Density-matrix bounds for HNCHOH as the C–N bond stretches, (6e, 6o)

The model geometry is planar Cs, with these bond lengths in Å: C–N 1.25; C–O 1.33; N–H1 1.01; C–H2 1.10; O–H3 0.97. Angles: O–C–N 121°, H2–C–N 128°, H1–N–C 116°, H3–O–C 108°. Dihedrals: O–C–N–H1 180°, H3–O–C–N 0°. From there C–N is set to r = 1.1, 1.25, 1.5, 1.8, 2.1, 2.5 and 3.1 Å, the pieces moving rigidly. At each point H is the Coulomb Hamiltonian of 6 electrons in the 6 natural orbitals of a ¹A′ CASSCF/def2-SVP solution, with 9 inner orbitals (8 a′, 1 a″) kept full. This finite model is defined by its integrals in double precision, and its lower bounds say nothing about the continuum.

Orbitals at 1.25 Å (Cs labels; main atomic weights):
1 (a′): σ(C–N); N 2p 48%, C 2p 28%
2 (a′): σ(O–H3); O 2p 57%, H3 1s 27%
3 (a″): π(C–N); N 2p 61%, C 2p 36%
4 (a″): π*(C–N); C 2p 54%, N 2p 38%
5 (a′): σ*(O–H3); H3 1s 59%, O 2p 21%
6 (a′): σ*(C–N); C 2p 26%, N 2p 25%, C 2s 25%

E(r) is H's lowest singlet eigenvalue, in millihartree (mEh) from −168.782 hartree. The correlation energy will mean its depth below the restricted Hartree–Fock solution of H that is reached from Φ, the closed-shell determinant of these orbitals with most weight in that state. How do the lower bounds hold up along this path, and do MP2 or coupled cluster fall below them?

Energy bounds are rounded outwards (lower ones down, upper ones up), and MP2, CCSD and CCSD(T) energies towards E. The bounds' gaps, and the percentages that follow, come from the printed numbers.

⟨H⟩ is linear in the one- and two-electron density matrices (the moments), so its minimum under conditions that every state obeys is a lower bound, here certified in interval arithmetic. The minimizing moments are called the optimum. With annihilators a, occupations n = a†a and their total N, ⟨B†B⟩ ≥ 0 for any linear combination B of monomials aa (D), a†a† (Q) or a†a (G). For aaa (T1) or a†aa (T2), the three-electron terms cancel in ⟨B†B + BB†⟩ ≥ 0. The moments are spin-invariant, and obey the sum rules ⟨X(N − 6)⟩ = ⟨XS_z⟩ = 0 for X = 1 or a†a.

Full CI gives the trial state Ψ (¹A′), which is numerically exact, so the gaps below are the lower bounds' own slack.
r | natural occupations | weight of Φ | correlation energy | E ≤
1.1 Å | 1.99 1.98 1.96 0.04 0.02 0.01 | 0.97 | 67.9 | −24.037
1.25 Å | 1.98 1.98 1.94 0.06 0.02 0.02 | 0.95 | 81.0 | −81.451
1.5 Å | 1.98 1.96 1.89 0.11 0.04 0.02 | 0.92 | 108 | −38.258
1.8 Å | 1.98 1.91 1.78 0.22 0.09 0.02 | 0.84 | 140 | 55.061
2.1 Å | 1.98 1.78 1.58 0.42 0.22 0.02 | 0.70 | 141 | 122.859
2.5 Å | 1.98 1.47 1.24 0.76 0.53 0.02 | 0.44 | 125 | 160.782
3.1 Å | 1.98 1.17 1.05 0.95 0.83 0.02 | 0.25 | 123 | 169.953

Lower bounds, with each gap as a share of the correlation energy:
r | DQ | DQG | DQG+T1 | DQG+T1+T2
1.1 Å | −143.1 (175%) | −25.079 (1.5%) | −24.416 (0.56%) | −24.048 (0.016%)
1.25 Å | −236.5 (191%) | −83.094 (2.0%) | −82.090 (0.79%) | −81.485 (0.042%)
1.5 Å | −281 (225%) | −41.73 (3.2%) | −39.691 (1.3%) | −38.527 (0.25%)
1.8 Å | −321 (269%) | 47.96 (5.1%) | 52.23 (2.0%) | 54.038 (0.73%)
2.1 Å | −385 (360%) | 114.64 (5.8%) | 119.54 (2.4%) | 121.186 (1.2%)
2.5 Å | −478 (511%) | 156.04 (3.8%) | 159.505 (1.0%) | 160.137 (0.52%)
3.1 Å | −568 (600%) | 168.549 (1.1%) | 169.847 (0.086%) | 169.924 (0.024%)
mean seconds | 0.02 | 0.05 | 0.09 | 0.4

Next is the DQG optimum, uncertified. An eigenvalue is the least value of a condition's mean square over B with coefficients of norm 1 (– if above −10⁻⁵).
r | DQG gap | largest difference from Ψ's occupations | T1 eigenvalue | T2 eigenvalue | gap closed by T1
1.1 Å | 1.042 | 0.0020 | −0.0080 | −0.015 | 64%
1.25 Å | 1.643 | 0.0039 | −0.0079 | −0.014 | 61%
1.5 Å | 3.472 | 0.0095 | −0.0071 | −0.013 | 59%
1.8 Å | 7.101 | 0.011 | −0.013 | −0.022 | 60%
2.1 Å | 8.219 | 0.064 | −0.028 | −0.048 | 60%
2.5 Å | 4.742 | 0.032 | −0.037 | −0.061 | 73%
3.1 Å | 1.404 | 0.041 | −0.049 | −0.083 | 92%

At 1.25 Å, Ψ has the leading weights |222000⟩ 0.953, |220200⟩ 0.023, |121101⟩ 0.0080 (digits are occupations of that point's natural orbitals, in order). The DQG optimum violates T2, for example on orbitals 3 [π(C–N)], 4 [π*(C–N)] and 5 [σ*(O–H3)]. Take B₁ = a†₅↓a₃↓a₃↑ and B₂ = a†₅↓a₄↓a₄↑ (braces are anticommutators).
rounded mean of | Ψ | DQG
{B₁†, B₁} = n₃↑n₃↓(1−n₅↓) + (1−n₃↑)(1−n₃↓)n₅↓ = n₅↓ + n₃↑n₃↓ − n₃↑n₅↓ − n₃↓n₅↓ | 0.957 | 0.973
{B₂†, B₂} = n₄↑n₄↓(1−n₅↓) + (1−n₄↑)(1−n₄↓)n₅↓ | 0.033 | 0.018
{B₁†, B₂} = [(1−n₅↓) + n₅↓]a†₃↑a†₃↓a₄↓a₄↑ = a†₃↑a†₃↓a₄↓a₄↑ | −0.151 | −0.156
In the last column the cross term's size exceeds the Cauchy–Schwarz limit √(0.973×0.018) = 0.132. For B = B₁ + 5B₂, ⟨B†B + BB†⟩ = 0.973 + 25×0.018 − 10×0.156 = −0.137, against 0.272 in Ψ. Alone, this 2×2 block gives E ≥ −83.056, closing 2.3% of the gap.

That optimum also violates T1, for example on orbitals 3 [π(C–N)], 4 [π*(C–N)] and 5 [σ*(O–H3)]. Take B₁ = a₅↑a₄↓a₄↑ and B₂ = a₅↑a₃↓a₃↑.
rounded mean of | Ψ | DQG
{B₁†, B₁} = n₄↑n₄↓n₅↑ + (1−n₄↑)(1−n₄↓)(1−n₅↑) = 1 − n₄↑ − n₄↓ − n₅↑ + n₄↑n₄↓ + n₄↑n₅↑ + n₄↓n₅↑ | 0.957 | 0.972
{B₂†, B₂} = n₃↑n₃↓n₅↑ + (1−n₃↑)(1−n₃↓)(1−n₅↑) | 0.033 | 0.018
{B₁†, B₂} = [n₅↑ + (1−n₅↑)]a†₄↑a†₄↓a₃↓a₃↑ = a†₄↑a†₄↓a₃↓a₃↑ | −0.151 | −0.156
In the last column the cross term's size exceeds the Cauchy–Schwarz limit √(0.972×0.018) = 0.132. For B = B₁ + 5B₂, ⟨B†B + BB†⟩ = 0.972 + 25×0.018 − 10×0.156 = −0.138, against 0.272 in Ψ. Alone, this 2×2 block gives E ≥ −83.058, closing 2.2% of the gap.

At 2.1 Å, where the DQG gap is largest in mEh, Ψ has the leading weights |222000⟩ 0.704, |220200⟩ 0.140, |211110⟩ 0.068. The DQG optimum violates T2, for example on orbitals 2 [σ(C–N)], 3 [π(C–N)], 4 [π*(C–N)] and 5 [σ*(C–N)]. Take B₁ = a†₂↓a₄↑a₃↑ and B₂ = a†₄↓a₅↑a₄↑.
rounded mean of | Ψ | DQG
{B₁†, B₁} = (1−n₂↓)n₃↑n₄↑ + n₂↓(1−n₃↑)(1−n₄↑) = n₂↓ − n₂↓n₃↑ − n₂↓n₄↑ + n₃↑n₄↑ | 0.003 | 0.000
{B₂†, B₂} = n₄↑(1−n₄↓)n₅↑ + (1−n₄↑)n₄↓(1−n₅↑) | 0.001 | −0.004
{B₁†, B₂} = −[n₄↑ + (1−n₄↑)]a†₃↑a†₄↓a₅↑a₂↓ = −a†₃↑a†₄↓a₅↑a₂↓ | −0.001 | −0.014
The last column's −0.004 for B₂ is already impossible, and the cross term makes it worse. For B = B₁ + B₂, ⟨B†B + BB†⟩ = 0.000 − 0.004 − 2×0.014 = −0.032, against 0.002 in Ψ. Alone, this 2×2 block gives E ≥ 116.37, closing 21% of the gap.

That optimum also violates T1, for example on orbitals 2 [σ(C–N)], 3 [π(C–N)], 4 [π*(C–N)] and 5 [σ*(C–N)]. Take B₁ = a₅↓a₅↑a₂↑ and B₂ = a₅↑a₄↑a₃↓.
rounded mean of | Ψ | DQG
{B₁†, B₁} = n₂↑n₅↑n₅↓ + (1−n₂↑)(1−n₅↑)(1−n₅↓) = 1 − n₂↑ − n₅↑ − n₅↓ + n₂↑n₅↑ + n₂↑n₅↓ + n₅↑n₅↓ | 0.003 | 0.000
{B₂†, B₂} = n₃↓n₄↑n₅↑ + (1−n₃↓)(1−n₄↑)(1−n₅↑) | 0.001 | −0.005
{B₁†, B₂} = −[n₅↑ + (1−n₅↑)]a†₂↑a†₅↓a₄↑a₃↓ = −a†₂↑a†₅↓a₄↑a₃↓ | −0.001 | −0.014
The last column's −0.005 for B₂ is already impossible, and the cross term makes it worse. For B = B₁ + B₂, ⟨B†B + BB†⟩ = 0.000 − 0.005 − 2×0.014 = −0.033, against 0.002 in Ψ. Alone, this 2×2 block gives E ≥ 116.35, closing 21% of the gap.

At 3.1 Å, Ψ has the leading weights |222000⟩ 0.252, |211110⟩ 0.232, |220200⟩ 0.213. The DQG optimum violates T2, for example on orbitals 2 [σ(C–N)], 3 [π(C–N)], 4 [π*(C–N)] and 5 [σ*(C–N)]. Take B₁ = a†₃↓a₄↑a₂↑ and B₂ = a†₂↓a₅↑a₂↑.
rounded mean of | Ψ | DQG
{B₁†, B₁} = n₂↑(1−n₃↓)n₄↑ + (1−n₂↑)n₃↓(1−n₄↑) = n₃↓ − n₂↑n₃↓ + n₂↑n₄↑ − n₃↓n₄↑ | 0.369 | 0.462
{B₂†, B₂} = n₂↑(1−n₂↓)n₅↑ + (1−n₂↑)n₂↓(1−n₅↑) | 0.156 | 0.036
{B₁†, B₂} = −[n₂↑ + (1−n₂↑)]a†₂↓a†₄↑a₅↑a₃↓ = −a†₂↓a†₄↑a₅↑a₃↓ | −0.239 | −0.181
In the last column the cross term's size exceeds the Cauchy–Schwarz limit √(0.462×0.036) = 0.129. For B = B₁ + 2B₂, ⟨B†B + BB†⟩ = 0.462 + 4×0.036 − 4×0.181 = −0.118, against 0.037 in Ψ. Alone, this 2×2 block, the better of two tried, gives E ≥ 168.669, closing 8.5% of the gap.

MP2, CCSD (iterated from the CISD amplitudes) and CCSD(T) are floating-point values for the same H, on the restricted Hartree–Fock solution that Φ relaxes to. A value below a lower bound is marked with the first rung that shows it. A – means that the method was not run, the reference being too poor, or did not converge. Unmarked values lie above E.
r | HOMO–LUMO gap (hartree) | MP2 | CCSD | CCSD(T)
1.1 Å | 0.95 | −7.7 | −23.935 | −23.960
1.25 Å | 0.78 | −62.3 | −81.17 | −81.257
1.5 Å | 0.58 | −13.8 | −36.91 | −37.53
1.8 Å | 0.45 | 103.3 | 61.8 | 55.35
2.1 Å | 0.43 | 227.1 | 137.4 | 116.8 < DQG+T1
2.5 Å | 0.49 | 265.4 | – | –
3.1 Å | 0.47 | 275.0 | – | –
CCSD(T) is below this H's exact energy at 2.1 Å, by at least 121.186 − 116.8 = 4.386 mEh (3.1% of the correlation energy).

One point's lower bound and another's upper bound enclose E(3.1 Å) − E(1.25 Å), which the trial energies put at 251.404.
conditions | at least | at most | width over that
DQG | 168.549 − (−81.451) = 250 | 169.953 − (−83.094) = 253.047 | 1.2%
DQG+T1 | 169.847 − (−81.451) = 251.298 | 169.953 − (−82.090) = 252.043 | 0.30%
DQG+T1+T2 | 169.924 − (−81.451) = 251.375 | 169.953 − (−81.485) = 251.438 | 0.025%
DQG proves that 1.25 Å is the lowest of these points in this orbital space, whereas DQ cannot rule out 1.1 Å, 1.5 Å, 1.8 Å, 2.1 Å, 2.5 Å or 3.1 Å.